Anticommutation bounds for the Kitaev–Γ model on a trigonal bipyramid without equatorial bonds

With Pauli matrices X, Y, Z on 5 sites, H is the sum of
XᵢXⱼ + YᵢZⱼ + ZᵢYⱼ on i–j = 2–4, 3–5
YᵢYⱼ + XᵢZⱼ + ZᵢXⱼ on i–j = 1–5, 3–4
ZᵢZⱼ + XᵢYⱼ + YᵢXⱼ on i–j = 1–4, 2–5
Bound its lowest eigenvalue E₀.

Bounds, including those on the stars' eigenvalues, are rounded outwards (lower ones down, upper ones up). Percentages come from the printed bounds.

The 18 terms alone give E₀ ≥ −18×1 = −18. If strings P anticommute in pairs, (Σ cP)² = Σ c². Split H into such groups, and add up their minima:
  X₂X₄ + X₃Z₄ + X₁Y₄ ≥ −√3
  Y₂Z₄ + Y₃Y₄ + Y₁X₄ ≥ −√3
  Z₂Y₄ + Z₃X₄ + Z₁Z₄ ≥ −√3
  X₃X₅ + X₁Z₅ + X₂Y₅ ≥ −√3
  Y₃Z₅ + Y₁Y₅ + Y₂X₅ ≥ −√3
  Z₃Y₅ + Z₁X₅ + Z₂Z₅ ≥ −√3
So E₀ ≥ −6×√3 ≥ −10.393.

Or split H into stars, each with half of each of one site's bonds. Their lowest eigenvalues are at least −1.001 for {1,2,3} and −1.501 for {4,5}, so E₀ ≥ −6.005.

From above, take a stabilizer state with Y₂Z₄ = X₃X₅ = Z₁X₅ = X₃Z₄ = −1. Then Z₁Z₄ = X₃X₅·Z₁X₅·X₃Z₄ = −1 and Y₂X₅ = Y₂Z₄·X₃X₅·X₃Z₄ = −1. The other 12 terms average 0, as each anticommutes with one of these (X₂X₄ with X₃Z₄, Z₂Y₄ with X₃Z₄, Y₃Z₅ with Z₁X₅, Z₃Y₅ with Z₁X₅, Y₁Y₅ with X₃X₅, X₁Z₅ with X₃X₅, Y₃Y₄ with Y₂Z₄, Z₃X₄ with Y₂Z₄, …). So E₀ ≤ −6×1 = −6.

Diagonalization certifies −6.00001 ≤ E₀ ≤ −5.99999. Relative to that upper bound, the groups are 73% off, the stars 0.084% and the stabilizer state <0.001%. A moment bound minimizes ⟨H⟩ requiring only ⟨O†O⟩ ≥ 0, for O in the span of 1 and:
  the 15 single Paulis (30 moments after symmetry): no gain over −18
  the 18 terms, knowing only which anticommute (Lovász): E₀ ≥ −10.393, 73% off
  the terms, with their true products (75 moments): E₀ ≥ −6.00001, <0.001% off
  + all strings on a site or bond (93 moments): E₀ ≥ −6.00001, <0.001% off
  + products of touching terms (135 moments, 0.1 s): E₀ ≥ −6.00001, <0.001% off
  + products of any two terms (135 moments, 0.3 s): E₀ ≥ −6.00001, <0.001% off

Uncertified means of each type of term:
term | Lovász | last relaxation | a ground state
XX | −0.577 | −0.333 | −0.236
YZ | −0.577 | −0.333 | −0.298
ZY | −0.577 | −0.333 | −0.467
YY | −0.577 | −0.333 | −0.467
XZ | −0.577 | −0.333 | −0.298
ZX | −0.577 | −0.333 | −0.236
ZZ | −0.577 | −0.333 | −0.298
XY | −0.577 | −0.333 | −0.467
YX | −0.577 | −0.333 | −0.236